The best shape of cluster for the Hubbard model on the ladder with decorated rungs at n = 1

Spin-½ electrons move on an infinite one-dimensional lattice with sites A, B and C in each cell. Each cell's bonds, with the far end's cell offset in brackets, are of two types:
  α (legs): A–A(1), C–C(1)
  β (rungs): A–B, B–C
Coordination numbers are 3 for A and C, and 2 for B.

  H = −Σ_bonds t T_ij + Σ_sites (U/2) q_i²,

with T_ij = Σ_σ (c†_iσ c_jσ + h.c.) and q_i = n_i − 1. Here t = 1 and U = 6. There is n = 1 electron per site, and e is the ground-state energy per site.

Which of these clusters of five sites gives the highest lower bound on e? Sites are named by position, so B1 is site B of cell 1.
  (a) A0 B0 A1 A2 A3
  (b) A0 A1 B1 A2 A3
  (c) A0 B0 A1 A2 B2
  (d) A0 B0 C0 A1 A2
  (e) A0 B0 A1 B1 A2
  (f) A0 A1 B1 C1 A2
  (g) A0 B0 C0 A1 B1
  (h) A0 B0 C0 A1 C1

Bounds are rounded outwards (lower ones down, upper ones up). Gaps come from the printed numbers.

Averaging a ground state over the lattice's symmetries keeps its energy and gives equivalent terms equal means. The equivalent sites are A ~ C. So if a cluster operator h has the same total coefficient, for each type of term, as one cell of H, then 3e = ⟨h⟩, which is at least the lowest level λ of h over all sectors of particle number and Sᶻ. Particle–hole symmetry makes a chemical potential unnecessary. A cluster's means refer to the lowest state of h, or to a mixture if there are several. A cell has two α bonds and two β bonds, so with the sites numbered as listed, equal weights are:
cluster | bonds | shape | weight of a bond (α, β) | of a site (A, B)
(a) | α 13 34 45, β 12 | path | 2/3, 2 | 1/2, 1
(b) | α 12 24 45, β 23 | tree | 2/3, 2 | 1/2, 1
(c) | α 13 34, β 12 45 | path | 1, 1 | 2/3, 1/2
(d) | α 14 45, β 12 23 | path | 1, 1 | 1/2, 1
(e) | α 13 35, β 12 34 | tree | 1, 1 | 2/3, 1/2
(f) | α 12 25, β 23 34 | tree | 1, 1 | 1/2, 1
(g) | α 14, β 12 23 45 | path | 2, 2/3 | 2/3, 1/2
(h) | α 14 35, β 12 23 | path | 1, 1 | 1/2, 1

Upper bounds come from trial states. Uncorrelated sites, filled at random so as to minimize just the on-site terms, have energy 0. A Hartree–Fock state in a doubled cell (local spins up to 0.45, hardly any net spin) gives e ≤ −0.4244. Matrix-product states of bond dimension 16, 40 and 100 give e ≤ −0.5009, −0.5157 and −0.5183. A gap is the distance from a lower bound to −0.5183, relative to the energy 0.5183 gained over the uncorrelated sites.

N lists the particle numbers in one optimal mixture, with uncertified probabilities.
cluster | equal weights | optimized weights | gap | N | seconds
(a) | −1.0720 | −0.8748 | 69% | 4 (0.05), 5 (0.90), 6 (0.05) | 0.1
(b) | −1.0275 | −0.6974 | 35% | 3 (0.01), 4 (0.05), 5 (0.88), 6 (0.05), 7 (0.01) | 0.1
(c) | −0.8537 | −0.8484 | 64% | 5 | <0.1
(d) | −0.8596 | −0.7586 | 46% | 5 | 0.1
(e) | −0.8299 | −0.6928 | 34% | 4 (0.035), 5 (0.929), 6 (0.036) | 0.1
(f) | −0.8335 | −0.6386 | 23% | 5 | <0.1
(g) | −1.0505 | −0.8393 | 62% | 4 (0.086), 5 (0.827), 6 (0.087) | <0.1
(h) | −0.8763 | −0.8485 | 64% | 5 | <0.1

Cluster (f) is best after optimization, while with equal weights (e) is best. Reweighting helps (b) most, by 0.3301.

The weights of (a) round to
  h = −1.6 T_13 − 0.29 T_34 − 0.11 T_45 − 2 T_12 + 4.88 q_1² + 0.84 q_3² + 0.3 q_4² − 0.02 q_5² + 3 q_2².
With 0, 1, 2, … electrons the lowest levels are about 9.00, 2.52, −1.27, −2.22, −2.626, −2.624, −2.626, −2.22, −1.27, 2.52, 9.00. The proved minimum gives e ≥ −2.6262/3 = −0.8754. A separate certificate, not shown, has less rounded coefficients, and its own minimum over all particle numbers gives −0.8748.

The weights of (e) round to
  h = −1.07 T_13 − 0.93 T_35 − 0.14 T_12 − 1.86 T_34 + 0.48 q_1² + 5.59 q_3² − 0.07 q_5² + 0.18 q_2² + 2.82 q_4².
The levels are about 9.00, 2.23, −1.28, −1.85, −2.081, −2.078, −2.081, −1.85, −1.28, 2.23, 9.00. The proved minimum gives e ≥ −2.0807/3 ≥ −0.6936. A separate certificate with less rounded coefficients gives −0.6928.

For (f), h is the sum over rows of the coefficient times the average of the operators.
operators | equal share | mean at equal shares (uncertified) | optimized coefficient, rounded
T_ij on β bonds, total −2:
  T_23 | 1/2 | 0.56 | −1.61
  T_34 | 1/2 | 1.30 | −0.39
q_i² on A and C, total 6:
  q_1², q_5² | 1/2 | 0.15 | 0.55
  q_2² | 1/4 | 0.29 | 5.51
  q_4² | 1/4 | 0.14 | −0.06
The terms that leave no choice add −2(T_12 + T_25)/2 + 3 q_3².
The levels are about 9.00, 2.44, −1.08, −1.62, −1.84, −1.916, −1.84, −1.62, −1.08, 2.44, 9.00. The proved minimum gives e ≥ −1.9158/3 = −0.6386. Equal weights let ⟨T_34⟩ exceed ⟨T_23⟩ by 0.74, and the optimum brings both to about 0.95.

The gap 0.1203 of (f) splits among the terms of H by the difference of their uncertified means:
term | coefficient per site | mean in the bound | in the best trial state | part of the gap
T_ij on α bonds | −2/3 | 0.815 | 0.637 | 0.119
T_ij on β bonds | −2/3 | 0.946 | 0.804 | 0.095
q_i² on A and C | 2 | 0.188 | 0.157 | −0.062
q_i² on B | 1 | 0.160 | 0.128 | −0.032

Two shapes can share H, each adding its own λ. Pairing (f) with (a), (b), (c), (d), (e), (g) or (h) gains nothing at this precision.

Result: −0.6386 ≤ e ≤ −0.5183, a gap of 23%. The lower bound comes from cluster (f), as worked above. The best mean-field energy found, −0.4244, is too high by 0.0939 to 0.2142.

With U set to zero, the optimized bounds become (a) −1.8729, (b) −1.6330, (c) −1.8214, (d) −1.7778, (e) −1.6330, (f) −1.6095, (g) −1.8214 and (h) −1.8214, so the lead is unchanged.